Is there a gap in a qubit chain with the moves 0001 ↔ 0010 and 1010 ↔ 1100?

Each site of an infinite chain has the states |0⟩, |1⟩, and H = Σhᵢ, where hᵢ acts on 4 consecutive sites as P₁ + P₂ + P₃, with orthogonal projectors on
P₁: 3|0001⟩ − 2|0010⟩
P₂: |1010⟩ − 3|1100⟩
P₃: the span of |0111⟩, |1011⟩
Bound Δ, the infimum of the positive spectrum over all finite defects and domain walls between zero-energy states.

All bounds are rounded outwards (lower ones down, upper ones up). The percentage width comes from the printed bounds.

The moves conserve the count N(1). Up to period 3, the repeating patterns on which no term acts are 0 and 1.

Upper bounds. H maps a finite defect in such patterns only to other shapes and positions of it, and any positive level among these is at least Δ (z is the Bloch phase per step, tried at ±1). A search of hundreds of defects for low levels gave these examples:
- …111 00 111… and …111 010 111… form a closed class, which stays in place. On it 10H = [[19,−3], [−3,21]]. Here the lowest level is (20 − √10)/10 ≤ 1.684.
- …111 000… and …111 01 000… form a closed class, which stays in place. On it 10H = [[9,−3], [−3,1]]. Here there is 1 zero mode, and the next level is 1.
- …000 1 000… only hops, in steps of 1. On it 13H = 13 − 6z − 6z⁻¹. At z = 1 this is 1/13.
- …111 001 000… reaches more than 1000 shapes. Keeping 3, 10, 40, 200, 1000 of them, always adding the narrowest neighbour (widths up to 4, 7, 22, 102, 502), and minimizing ⟨H²⟩/⟨H⟩, which ignores zero modes, gives Δ ≤ 0.237, 0.0676, 0.0132734, 0.0132693, 0.0132693.

On 5 sites, h₁+h₂ splits the strings on which it acts into connected classes:
00001 00010 00100: [[9,−6,0], [−6,13,−6], [0,−6,4]]/13, eigenvalues 0, 7/13, 19/13
00011 00101 (and 5 more with this spectrum): [[9,−6], [−6,4]]/13, eigenvalues 0, 1
00111 (and 5 more with this spectrum): 1
10111: 2

On 7 sites, h₁+h₂+h₃+h₄ has these lowest classes:
the 10 strings connected to 0000011: eigenvalues 0, 0.139, 0.231, 0.474, 0.763, …
0000111 0001011 0010011: [[22,−6,0], [−6,26,−6], [0,−6,4]]/13, characteristic polynomial 169x³ − 676x² + 692x − 104, eigenvalues 0.181, 1.42, 2.40
0011010 0011100 (and 2 more with this spectrum): [[1,−3], [−3,19]]/10, characteristic polynomial 10x² − 20x + 1, eigenvalues (10 − 3√10)/10, (10 + 3√10)/10
0101001 0101010 0101100 0110001 0110010 (and 2 more with this spectrum): [[13,0,0,−39,0], [0,26,−39,0,−39], [0,−39,247,0,0], [−39,0,0,207,−60], [0,−39,0,−60,157]]/130, characteristic polynomial (x − 1)(13000x⁴ − 52000x³ + 54470x² − 4940x + 81), eigenvalues 0.0213, 0.0769, 1, 1.92, …
1010001 1010010 1010100 1011000 1100001 1100010 1100100: [[103,−60,0,0,−39,0,0], [−60,53,0,0,0,−39,0], [0,0,26,−39,0,0,−39], [0,0,−39,247,0,0,0], [−39,0,0,0,207,−60,0], [0,−39,0,0,−60,247,−60], [0,0,−39,0,0,−60,157]]/130, eigenvalues 0.0163, 0.0730, 1 (×2), 1.53, …

Lower bounds. Let εₘ be the least nonzero level of m consecutive terms with open ends. Terms more than 3 apart commute, so their products are ≥ 0, and ‖h‖ ≤ 1. Squaring the block and adding its translates, as Knabe did, then gives Δ ≥ (mεₘ − 3²)/(m − 3), which no length below makes positive. More flexibly, a semidefinite program makes Σᵢⱼhᵢhⱼ/(m − |i − j|) − γΣhᵢ/m + Y⊗1 − 1⊗Y ≥ 0 on the block, where Y acts on the excited states of m − 1 terms, within each class of strings that they connect. Over all translates Y cancels and only distant products are missing, so H² ≥ γH and Δ ≥ γ.
m | largest matrix | εₘ ≥ | in the class of | unknowns in Y | γ | seconds
4 | 10 | 0.0162 | 1010001 | 62 | fails (≈ −0.81) | 0.09
5 | 15 | 0.0118 | 00000011 | 221 | fails (≈ −0.49) | 0.2
6 | 33 | 0.0118 | 100000011 | 762 | fails (≈ −0.16) | 0.4
7 | 54 | 0.0118 | 0100000011 | 2500 | 0.013207 | 6
8 | 105 | 0.0133 | 10100000001 | 8424 | 0.0132664 | 95
9 | 187 | 0.0133 | 101000000001 | – | not run | 0.7

What mattered at m = 7. Each version of that inequality is limited by a worst block state (uncertified), whose products at distance 0, 1, … add up to about the best γ, in units of its energy. With Y = 0 it has 5, 33, 12, 5, 32, 11, 2% of its energy on successive terms, whereas Y forces equal shares.
version | % of its energy in the leading parts of h | products by distance | γ
Y = 0 | P₁: 54, P₂: 46 | 1.000, −0.092, −0.157, −1.361, 0.001, 0.0001, ≈0 | none
no products beyond distance 3 | P₂: 43, P₁: 30, P₃: 27 | 1.000, −0.041, −1.050, −0.231 | none
full | P₂: 46, P₁: 35, P₃: 19 | 1.0000, −0.1022, −0.9146, 0.0275, 0.0021, 0.0003, 0.0001 | 0.013207

So 0.0132664 ≤ Δ ≤ 0.0132693, a width of 0.022% of the upper bound.